Diffusion coefficient of an exclusion process whose hops depend on four neighbours

Each site of an infinite chain is empty (0) or holds a particle (1). Strings of adjacent sites change at these rates:
001000 ⇌ 000100: 1 both ways
001001 ⇌ 000101: 1 both ways
001010 ⇌ 000110: 1 both ways
001011 ⇌ 000111: 3 both ways
011000 ⇌ 010100: 1 both ways
011001 ⇌ 010101: 3 both ways
011010 ⇌ 010110: 3 both ways
011011 ⇌ 010111: 1 both ways
101000 ⇌ 100100: 1 both ways
101001 ⇌ 100101: 3 both ways
101010 ⇌ 100110: 3 both ways
101011 ⇌ 100111: 1 both ways
111000 ⇌ 110100: 3 both ways
111001 ⇌ 110101: 1 both ways
111010 ⇌ 110110: 1 both ways
111011 ⇌ 110111: 2 both ways
In equilibrium the sites are independent, and 0, 1 have probabilities 1/3, 2/3. Particles are conserved, so there is no gap: if nothing else is conserved, hydrodynamics predicts that a wave of small wave number k relaxes at the rate Dk². Bound the Green–Kubo coefficient D.

Bounds are rounded outwards (lower ones down, upper ones up). Percentages come from the printed bounds, and the one after “at least” is rounded down.

The density is 2/3, and the particle number's variance per site is χ = 2/9. By the Varadhan–Spohn formula, Dχ is the infimum of ΣPc(d + δG)². The sum is over the forward moves, of probability P, rate c and particle displacement d, and δG is the change in any weighted count G of local patterns. G = 0 gives Dχ ≤ (2/729) + (4/729) + (4/729) + (8/729)(3) + (4/729) + (8/729)(3) + (8/729)(3) + (16/729) + (4/729) + (8/729)(3) + (8/729)(3) + (16/729) + (8/729)(3) + (16/729) + (16/729) + (32/729)(2) = 290/729, so D ≤ 145/81.

Upper bounds. Let N count a pattern, with * for any site. Scaling one count optimally removes b²/A, where b = ΣPc·d·δG and A = ΣPc·δG². For G = N(1*111) − N(111*1), the flux Pc, in units of 1/59049, splits by (d, δG) as (1, −1): 4736, (1, 0): 13890, (1, 1): 4416, (1, 2): 448. The distinct gains from a pattern of up to 5 sites that contains no 0, alone or less its mirror image:
G | b | A | D ≤
N(1**11) | −16/6561 | 0.3032 | 1.791
N(1*111) | 32/6561 | 0.1447 | 1.790
N(1**11) − N(11**1) | −32/6561 | 0.1750 | 1.790
N(1*111) − N(111*1) | 64/6561 | 1216/6561 | 1.788
Together, N(1*111) − N(111*1), N(1**11) − N(11**1) and N(1*11) − N(11*1) have A = [[10944,5152,8064], [5152,10336,−2448], [8064,−2448,14256]]/59049 and b = (64/6561, −32/6561, 0). The weights −A⁻¹b = (−0.369, 0.273, 0.256) remove b·A⁻¹b, and give D ≤ 1.768.

Lower bounds. Take other reversible rates a, of either sign, on the same moves, such that forward minus backward rates in a window equal h(window less its last site) − h(window less its first). Then ΣPa·δG = 0 for every G, and Cauchy–Schwarz gives Dχ ≥ (ΣPad)²/Σ(Pa²/c).
With each rule padded to 6 sites, take a = 1 for 001000→000100, 1 for 001001→000101, 1 for 001010→000110, 1 for 001011→000111, 1 for 011000→010100, 1 for 011001→010101, 1 for 011010→010110, 1 for 011011→010111, 1 for 101000→100100, 1 for 101001→100101, 1 for 101010→100110, 1 for 101011→100111, 1 for 111000→110100, 1 for 111001→110101, 1 for 111010→110110, 1 for 111011→110111. Then h = [**1**], where brackets test a pattern. So Dχ ≥ (2/9)²/(38/243), and D ≥ 27/19.

Optimizing over all patterns, or all such rates, within a window:
sites | independent choices of a | D ≥ | D ≤ | seconds
2 | – | – | 1.791 | <0.01
3 | – | – | 1.791 | <0.01
4 | – | – | 1.791 | <0.01
5 | – | – | 1.768 | 0.01
6 | 4 | 1.421 | 1.636 | 0.05
7 | – | – | 1.627 | 0.2
8 | 10 | 1.453 | 1.624 | 0.9
10 | 32 | 1.510 | – | 2

So 1.510 ≤ D ≤ 1.624, a width of 7.0% of the upper bound. The uncorrelated estimate G = 0 is too high by at least 10%. With the same rates at other densities (a on 8 sites, G on 7):
density | bound from G = 0 | D ≥ | D ≤
2/11 | 1.267 | 1.152 | 1.209
2/5 | 1.717 | 1.382 | 1.560
6/7 | 1.720 | 1.605 | 1.655
18/19 | 1.836 | 1.816 | 1.823